Ising model on the centred square lattice, with J₁, J₂, J₃, J₃′ and h

The infinite centred square lattice consists of the integer points (x, y), of type A where x + y is even and B where it is odd, with metric R² = x² + y². Each site has a spin σ = ±1, and H = Σ J σᵢσⱼ − Σ h σᵢ, counting each pair once, with couplings labelled by symmetry class.

class | R² | example | pairs per site
1 | 1 | (0,0) to (1,0), A–B | 2
2 | 2 | (0,0) to (1,1), A–A | 1
3 | 4 | (0,0) to (2,0), A–A | 1
3′ | 4 | (−1,0) to (1,0), B–B | 1

Bound the ground-state energy per site, E₀, for (J₁, J₂, J₃, J₃′, h) = (4, 3, −2, 2, 1), (3, 2, −1, 1, 13), (3, 2, 2, 1, 2), (−4, 4, 3, 2, 5), (10, 10, 4, 9, 25) and (4, 2, 1, 1, 2).

With spatial averages M = ⟨σ⟩ and C = ⟨σᵢσⱼ⟩, the energy per site is E = 2J₁C₁ + J₂C₂ + J₃C₃ + J₃′C₃′ − (1/2)hM_A − (1/2)hM_B. An inequality that holds in every state of a small cluster can be averaged over all the cluster's symmetry images. That makes it a linear constraint on these moments in any configuration, periodic or not. Below, a, b, c, … are the values on a cluster's sites, in order, and brackets give the classes of their pairs. Each step adds a constraint that the last optimum violates, and minimizes E again. The steps were picked from a wider search, with the final certificate known.

For (4, 3, −2, 2, 1), E = −(1/2)M_A − (1/2)M_B + 8C₁ + 3C₂ − 2C₃ + 2C₃′. Term by term, E ≥ −16 at the moments (M_A, M_B, C₁, C₂, C₃, C₃′) = (1, 1, −1, −1, 1, −1).
On the pair a (0,0), b (1,0) [types AB; in class 1], L₁ = ⟨(1−a)(1−b)⟩ = 1 − M_A − M_B + C₁ ≥ 0. It was −2 at the last optimum; now linear programming gives E ≥ −15 at (1, −1, −1, −1, 1, −1).
On (0,0), (1,1) [types AA; in class 2], L₂ = ⟨(1−a)(1−b)⟩ = 1 − 2M_A + C₂ ≥ 0. It was −2, but (0, 0, −1, −1, 1, −1) still reaches −15.
On the right triangle a (0,0), b (1,0), c (1,1) [types ABA; ab, bc in class 1; ac in 2], ⟨(a+b+c)²⟩ = 3 + 4C₁ + 2C₂ ≥ 1, as the sum is odd, so L₃ = 1 + 2C₁ + C₂ ≥ 0. It was −2; now E ≥ −9 at (1, −1, −1, 1, 1, −1).
On (−1,0), (0,0), (1,0) [types BAB; ab, bc in 1; ac in 3′], (a+b+c)² ≥ 1 gives L₄ = 1 + 2C₁ + C₃′ ≥ 0. It was −2; now E ≥ −15/2 at (0, 1, 0, −1, 1, −1).
On (−1,0), (1,0) [types BB; in class 3′], L₅ = ⟨(1−a)(1−b)⟩ = 1 − 2M_B + C₃′ ≥ 0. It was −2; now E ≥ −7 at (0, 0, 0, −1, 1, −1).
The certificate is E + 7 = (1/4)L₂ + (11/4)L₃ + (5/4)L₄ + (1/4)L₅ + 2(1 − C₃) + (1/2)(1 + C₃′), in which no term is negative. From above, a search of periodic cells suggests σ = −1 only at (0,0), (1,0), (0,2), (0,3), with periods (2,2), (2,−2) (8-site 2×2 cell). Per cell 8 of 16, 8 of 8, 0 of 8 and 8 of 8 pairs are antiparallel, which matches the optimum, so E₀ = −7.
Relative to the ordering energy (a uniformly random configuration’s energy minus this one’s), 7, the gap went 129%, 114%, 114%, 29%, 7.1%, 0, and dropping one constraint reopens it to 7.1% (L₂), 57% (L₃), 29% (L₄) or 7.1% (L₅). For general couplings the multipliers are h/4 on L₂, (4J₂ − h)/4 on L₃, (4J₁ − 4J₂ + h)/4 on L₄, h/4 on L₅, −J₃ on (1 − C₃) and (2J₂ + 2J₃′ − 2J₁ − h)/2 on (1 + C₃′). Varying h alone, the proof holds for 0 ≤ h ≤ 2.

For (3, 2, −1, 1, 13), E = −(13/2)M_A − (13/2)M_B + 6C₁ + 2C₂ − C₃ + C₃′. With L₁ to L₅, E ≥ −17/2 at (0, 1, 0, −1, 1, 1).
The certificate is E + 17/2 = (9/2)L₁ + L₂ + (3/4)L₃ + L₅ + (1/4)(1 + C₂) + (1 − C₃). Take σ = −1 only at (0,0), with periods (2,0), (0,2) (4-site √2×√2 cell). Per cell 4 of 8, 4 of 4, 0 of 4 and 0 of 4 pairs are antiparallel, which matches the optimum, so E₀ = −17/2.
Relative to the ordering energy, 17/2, dropping one constraint reopens the gap to 100% (L₁), 24% (L₂), 8.8% (L₃) or 24% (L₅). As M_B = 1 − L₁ + (1/2)L₂ + (1/2)L₃ − (1 + C₂), and M_B ≤ 1 always, any configuration within ε of E₀ has 1 − 4ε ≤ M_B ≤ 1.

For (3, 2, 2, 1, 2), E = −M_A − M_B + 6C₁ + 2C₂ + 2C₃ + C₃′. With L₁ to L₅, E ≥ −17/3 at (1/3, 1/3, −1/3, −1/3, −1, −1/3).
On (0,0), (2,0) [types AA; in class 3], L₆ = ⟨(1−a)(1−b)⟩ = 1 − 2M_A + C₃ ≥ 0. It was −2/3; now E ≥ −11/2 at (0, 1/2, −1/2, 0, −1, 0).
On (0,0), (1,0), (2,0) [types ABA; ab, bc in 1; ac in 3], (a+b+c)² ≥ 1 gives L₇ = 1 + 2C₁ + C₃ ≥ 0. It was −1; now E ≥ −5 at (0, 0, 0, −1, −1, −1).
On (0,0), (2,0), (1,1) [types AAA; ac, bc in 2; ab in 3], (a+b+c)² ≥ 1 gives L₈ = 1 + 2C₂ + C₃ ≥ 0. It was −2; now E ≥ −13/3 at (1/3, 1/3, −1/3, −1/3, −1/3, −1/3).
On the centred square a (1,−1), b (0,0), c (1,0), d (2,0), e (1,1) [types AABAA; ac, bc, cd, ce in 1; ab, ad, be, de in 2; ae, bd in 3], ⟨(a+b+c+d+e)²⟩ = 5 + 8C₁ + 8C₂ + 4C₃ ≥ 1, so L₉ = 1 + 2C₁ + 2C₂ + C₃ ≥ 0. It was −2/3; now E ≥ −11/3 at (1/3, 1/3, −1/3, 0, −1/3, −1/3).
On the sites of L₉, ⟨(a+b+2c+d+e−1)²⟩ = 9 − 8M_A − 4M_B + 16C₁ + 8C₂ + 4C₃ ≥ 1, so L₁₀ = 2 − 2M_A − M_B + 4C₁ + 2C₂ + C₃ ≥ 0. It was −2/3; now E ≥ −17/5 at (1/5, 1/5, −1/5, 0, −3/5, −3/5).
The certificate is E + 17/5 = (7/10)L₄ + (3/10)L₅ + (1/10)L₆ + (9/10)L₇ + (3/5)L₉ + (2/5)L₁₀. Take σ = −1 only where 9x − y ≡ 0, 1, 4, 7, 8, 11, 14, 17 mod 20 (20-site cell). Per cell 24 of 40, 10 of 20, 16 of 20 and 16 of 20 pairs are antiparallel, which matches the optimum, so E₀ = −17/5.
Relative to the ordering energy, 17/5, the gap went 67%, 62%, 47%, 27%, 7.8%, 0, and dropping one constraint reopens it to 18% (L₄), 18% (L₅), 2.9% (L₆), 47% (L₇), 7.8% (L₉) or 7.8% (L₁₀). The simpler choice of σ = −1 only where x − y ≡ 0 mod 3 (6-site cell) has moments (1/3, 1/3, −1/3, 1/3, −1/3, −1/3), so the certificate's nonzero term is L₉ = 2/3, and it lies (3/5)·(2/3) = 2/5 above the lower bound.

For (−4, 4, 3, 2, 5), E = −(5/2)M_A − (5/2)M_B − 8C₁ + 4C₂ + 3C₃ + 2C₃′. With L₁ to L₁₀, E ≥ −79/6 at (1/3, 0, 1, −1/3, −1/3, −1).
On the sites of L₃, (a−b+c)² ≥ 1 gives L₁₁ = 1 − 2C₁ + C₂ ≥ 0. It was −4/3; now E ≥ −9 at (0, 0, 1, 1, −1, −1).
On the sites of L₄, (a−b+c)² ≥ 1 gives L₁₂ = 1 − 2C₁ + C₃′ ≥ 0. It was −2; now E ≥ −33/4 at (0, 1/2, 1/2, 0, −1, 0).
On the sites of L₇, (a−b+c)² ≥ 1 gives L₁₃ = 1 − 2C₁ + C₃ ≥ 0. It was −1; now E ≥ −22/3 at (1/3, 1/3, 1/3, −1/3, −1/3, −1/3).
On the square a (1,−1), b (0,0), c (2,0), d (1,1) [types AAAA; ab, ac, bd, cd in 2; ad, bc in 3], ⟨(a+b+c+d−1)²⟩ = 5 − 8M_A + 8C₂ + 4C₃ ≥ 1, so L₁₄ = 1 − 2M_A + 2C₂ + C₃ ≥ 0. It was −2/3; now E ≥ −13/2 at (1/2, 1/2, 1/2, 0, 0, 0).
On the sites of L₉, ⟨(a+b−2c+d+e−1)²⟩ = 9 − 8M_A + 4M_B − 16C₁ + 8C₂ + 4C₃ ≥ 1, so L₁₅ = 2 − 2M_A + M_B − 4C₁ + 2C₂ + C₃ ≥ 0. It was −1/2, but (0, 1/3, 1/3, −1/3, −1/3, −1/3) still reaches −13/2.
On the sites of L₉, ⟨(a+b−c+d+e)²⟩ = 5 − 8C₁ + 8C₂ + 4C₃ ≥ 1, so L₁₆ = 1 − 2C₁ + 2C₂ + C₃ ≥ 0. It was −2/3; now E ≥ −6 at (1/3, 1/3, 1/3, 0, −1/3, −1/3).
The certificate is E + 6 = (7/4)L₅ + (1/4)L₆ + (1/4)L₁₂ + (3/4)L₁₃ + L₁₅ + L₁₆. Take σ = −1 only where 5x − y ≡ 0, 1, 7, 8 mod 12 (12-site cell). Per cell 8 of 24, 6 of 12, 8 of 12 and 8 of 12 pairs are antiparallel, which matches the optimum, so E₀ = −6.
Relative to the ordering energy, 6, the gap went 119%, 50%, 38%, 22%, 8.3%, 8.3%, 0, and dropping one constraint reopens it to 29% (L₅), 2.1% (L₁₂), 25% (L₁₃), 8.3% (L₁₅) or 8.3% (L₁₆). Dropping just L₆ costs nothing. For general couplings the multipliers are (5h − 4J₁ − 4J₃ − 4J₃′)/12 on L₅, (8J₁ + 8J₃ + 8J₃′ − h)/12 on L₆, (4J₁ + 4J₃ + 16J₃′ − 5h)/12 on L₁₂, (4J₃ + h − 8J₁ − 6J₂ − 8J₃′)/12 on L₁₃, (h − 2J₁ − 2J₃ − 2J₃′)/3 on L₁₅ and (4J₁ + 3J₂ + 4J₃ + 4J₃′ − 2h)/6 on L₁₆. Varying h alone, the proof holds for 2 ≤ h ≤ 28/5. Below 2 the structure is beaten by σ = −1 only where x − y ≡ 0, 3 mod 4 (4-site cell), with moments (0, 0, 0, 0, −1, −1). Above 28/5 it is beaten by σ = −1 only at (0,0), with periods (2,2), (2,−2) (8-site 2×2 cell), with moments (1/2, 1, 1/2, 0, 0, 1).

For (10, 10, 4, 9, 25), E = −(25/2)M_A − (25/2)M_B + 20C₁ + 10C₂ + 4C₃ + 9C₃′. With L₁ to L₁₆, E ≥ −363/20 at (1/2, 1/5, −1/5, 0, 0, −3/5).
On a (0,0), b (1,0), c (2,0), d (1,1) [types ABAA; ab, bc, bd in 1; ad, cd in 2; ac in 3], ⟨(a+b+c+d−1)²⟩ = 5 − 6M_A − 2M_B + 6C₁ + 4C₂ + 2C₃ ≥ 1, so L₁₇ = 2 − 3M_A − M_B + 3C₁ + 2C₂ + C₃ ≥ 0. It was −3/10; now E ≥ −18 at (1/5, 1/5, −1/5, −3/5, 3/5, −3/5).
On a (−1,0), b (0,0), c (1,0), d (−1,1), e (1,1), f (0,2) [types BABAAA], add these lines, whose means follow the arrows:
  −(d + e) − 2b → −4M_A
  −2(a + c) → −4M_B
  2(ab + bc) + ad + ce → 6C₁
  bd + be → 2C₂
  3ac → 3C₃′
  ae + cd − (af + cf) → 0, in a further class 4, with R² = 5
Over 2⁶ states the least sum is −5, so L₁₈ = 5 − 4M_A − 4M_B + 6C₁ + 2C₂ + 3C₃′ ≥ 0. It was −4/5; now E ≥ −86/5 at (1/5, 1/5, −1/5, −1/5, −1/5, −3/5).
The certificate is E + 86/5 = (57/20)L₄ + (63/20)L₅ + (17/20)L₉ + (19/20)L₁₄ + (11/5)L₁₇ + L₁₈. Take σ = −1 only where 9x − y ≡ 0, 1, 4, 7, 11, 14, 17, 18 mod 20 (20-site cell). Per cell 24 of 40, 12 of 20, 12 of 20 and 16 of 20 pairs are antiparallel, which matches the optimum, so E₀ = −86/5.
Relative to the ordering energy, 86/5, the gap went 5.5%, 4.7%, 0, and dropping one constraint reopens it to 4.1% (L₄), 13% (L₅), 3.7% (L₁₄), 0.29% (L₁₇) or 4.7% (L₁₈). Dropping just L₉ costs nothing. As C₁ = −1/5 + (1/10)L₄ − (1/10)L₅ + (1/10)L₉ − (3/10)L₁₄ + (1/5)L₁₇, any configuration within ε of E₀ has −1/5 − (6/19)ε ≤ C₁ ≤ −1/5 + (2/17)ε.

For (4, 2, 1, 1, 2), E = −M_A − M_B + 8C₁ + 2C₂ + C₃ + C₃′. With L₁ to L₁₈, E ≥ −22/5 at (−1/5, 3/5, −3/5, 1/5, 1/5, 1/5).
On a (0,0), b (1,0), c (2,0), d (0,1), e (1,1), f (2,1) [types ABABAB], add:
  −(a + c + e) → −3M_A
  −(b + d + f) → −3M_B
  ab + ad + bc + be + cf + de + ef → 7C₁
  ae + ce → 2C₂
  df → C₃′
Over 2⁶ states the least sum is −4, so L₁₉ = 4 − 3M_A − 3M_B + 7C₁ + 2C₂ + C₃′ ≥ 0. It was −4/5; now E ≥ −25/6 at (−1/6, 1/3, −1/2, 0, 0, 0).
The certificate is E + 25/6 = (7/6)L₃ + (2/3)L₄ + (11/12)L₇ + (1/12)L₉ + (1/3)L₁₉. Take σ = −1 only where 5x − y ≡ 0, 1, 3, 4, 7, 10, 12, 14, 16, 18, 21 mod 24 (24-site cell). Per cell 36 of 48, 12 of 24, 12 of 24 and 12 of 24 pairs are antiparallel, which matches the optimum, so E₀ = −25/6.
Relative to the ordering energy, 25/6, the gap went 5.6%, 0, and dropping one constraint reopens it to 28% (L₃), 28% (L₄), 44% (L₇), 0.36% (L₉) or 5.6% (L₁₉). The simpler choice of σ = +1 on type A and σ = −1 on type B has moments (1, −1, −1, 1, 1, 1), so the certificate's nonzero term is L₉ = 2, and it lies (1/12)·2 = 1/6 above the lower bound.

The searches whose results were kept took 0.6 s.